The best order of 7 unequal ions on a ring

7 classical particles move on a circle of radius 1: 1 of kind A (charge q = 2), 1 of kind B (charge q = 3), 4 of kind C (charge q = 4) and 1 of kind D (charge q = 9). A pair at chord distance r adds qq′/r. Find the order in the ground state, and enclose its energy E₀.

Bounds, including the cost of other orders, are rounded outwards (lower ones down, upper ones up), and the closest rival's energy down and its slack up. Percentages come from the printed bounds.

Clusters first. Each pair is best off diametrically opposite, which gives AB 1 × 3, AC 4 × 4, AD 1 × 9, BC 4 × 6, BD 1 × 13.5, CC 6 × 8, CD 4 × 18. So E₀ ≥ 185.5. The sum of a triple's three such pair energies has the minimum (certified as below) ABC 14.893 (×4), ABD 28.524 (×1), ACC 18.276 (×6), ACD 34.671 (×4), BCC 23.051 (×6), BCD 42.503 (×4), CCC 27.713 (×4), CCD 50.162 (×6). Each pair lies in 5 triples, and dividing the total by 5 gives E₀ ≥ 211.31. The 35 clusters of 4, divided by 10, give 231.82. The 21 clusters of 5, divided by 10, give 248.93.

In a fixed cyclic order a pair's angle θ stays between 0 and 2π, and with r = 2 sin(θ/2) its energy has a second derivative of at least (1/8)qq′. Under shifts δ with Σqδ = 0, the pairs' Taylor terms ½ × (1/8)qq′(δ − δ′)² add up to (15/8)Σqδ², as Σq = 30. So trial angles with net torques G (per radian) bound their whole order by E ≥ E_trial − Σ (2/15)G²/q. Take ACCCCBD at 0, 41.5, 91.8, 142, 192.3, 239, 302.6 degrees. For each later particle, a row gives the distance, the pair energy and the torque on that particle, each calculated from the angles.
A₁ | 0.709, 11.29015, 14.9 | 1.436, 5.57005, 2.699 | 1.891, 4.23048, 0.728 | 1.988, 4.02315, −0.217 | 1.741, 3.44687, −0.975 | 0.96, 18.74127, −17.116
C₂ | 0.85, 18.82399, 20.047 | 1.538, 10.40526, 4.327 | 1.935, 8.26695, 1.077 | 1.977, 6.07065, −0.467 | 1.52, 23.68923, −10.134
C₃ | 0.848, 18.85905, 20.13 | 1.538, 10.40526, 4.327 | 1.919, 6.25447, 0.92 | 1.928, 18.67035, −2.571
C₄ | 0.85, 18.82399, 20.047 | 1.498, 8.01115, 3.544 | 1.971, 18.26107, 1.561
C₅ | 0.793, 15.13826, 17.533 | 1.641, 21.93381, 7.636
B₆ | 1.054, 25.61885, 20.659
particle | G | slack
A₁ | −0.019 | 2.4×10⁻⁵
C₂ | 0.05 | 8.3×10⁻⁵
C₃ | −0.06 | 0.00012
C₄ | 0.033 | 3.6×10⁻⁵
C₅ | 0.065 | 0.00014
B₆ | −0.104 | 0.00048
D₇ | 0.035 | 1.8×10⁻⁵
The rows' pair energies sum to 47.30197 + 67.25608 + 54.18913 + 45.09621 + 37.07207 + 25.61885. The minimum for ACCCCBD is therefore in [276.5334, 276.5344].

trial for ACCCCBD | lower | upper | gap/E₀
equal spacing | 255 | 280 | 9.0%
equilibrium rounded to 5° | 275.6 | 276.8 | 0.43%
equilibrium rounded to 1° | 276.475 | 276.542 | 0.024%
equilibrium rounded to 0.1° | 276.53342 | 276.53434 | 0.00033%
Measured from the final upper bound, the cluster bounds leave 33%, 24%, 16% and 10%.

The closest rival, ACCCBCD, taken at 0, 41.5, 91.7, 141.8, 187.4, 233.6, 302.6, has the torques 0.006, 0.019, 0.079, −0.063, −0.056, 0.108, −0.094, so it can't go below its energy less its slack, 276.682 − 0.002 = 276.68. Certifying all 15 orders (up to rotation and reflection) at their equilibria, in interval arithmetic, took 0.02 s.
rank | order | spacings, each to the nearest degree | E, at least
1 | ACCCCBD | 42, 50, 50, 50, 47, 64, 57 | 276.53425
2 | ACCCBCD | 42, 50, 50, 46, 46, 69, 57 | 276.681
3 | ACCBCCD | 41, 50, 45, 46, 51, 69, 57 | 276.712
4 | ACBCCCD | 41, 45, 45, 50, 51, 69, 57 | 276.716
5 | ABCCCCD | 37, 45, 50, 50, 51, 69, 57 | 276.731
6 | ACCCBDC | 40, 50, 50, 47, 64, 69, 41 | 276.815
7 | ACCBDCC | 40, 50, 47, 64, 69, 51, 40 | 276.870
8 | ACBDCCC | 40, 46, 64, 69, 51, 50, 40 | 276.875
9 | ABDCCCC | 36, 63, 69, 51, 50, 50, 40 | 276.878
10 | ACCBCDC | 40, 50, 46, 46, 69, 69, 41 | 276.967
11 | ACBCCDC | 40, 45, 45, 51, 69, 69, 41 | 277.008
12 | ACBCDCC | 40, 45, 46, 69, 69, 51, 40 | 277.031
13 | ABCCCDC | 36, 45, 50, 51, 69, 69, 40 | 277.079
14 | ABCDCCC | 36, 46, 69, 69, 51, 50, 40 | 277.105
15 | ABCCDCC | 35, 45, 51, 69, 69, 51, 40 | 277.140
The first equilibrium's energy is at most 276.53426. So 276.53425 ≤ E₀ ≤ 276.53426, and the ground state is ACCCCBD. Any inequivalent order costs at least 0.14 more, about 0.051% of E₀.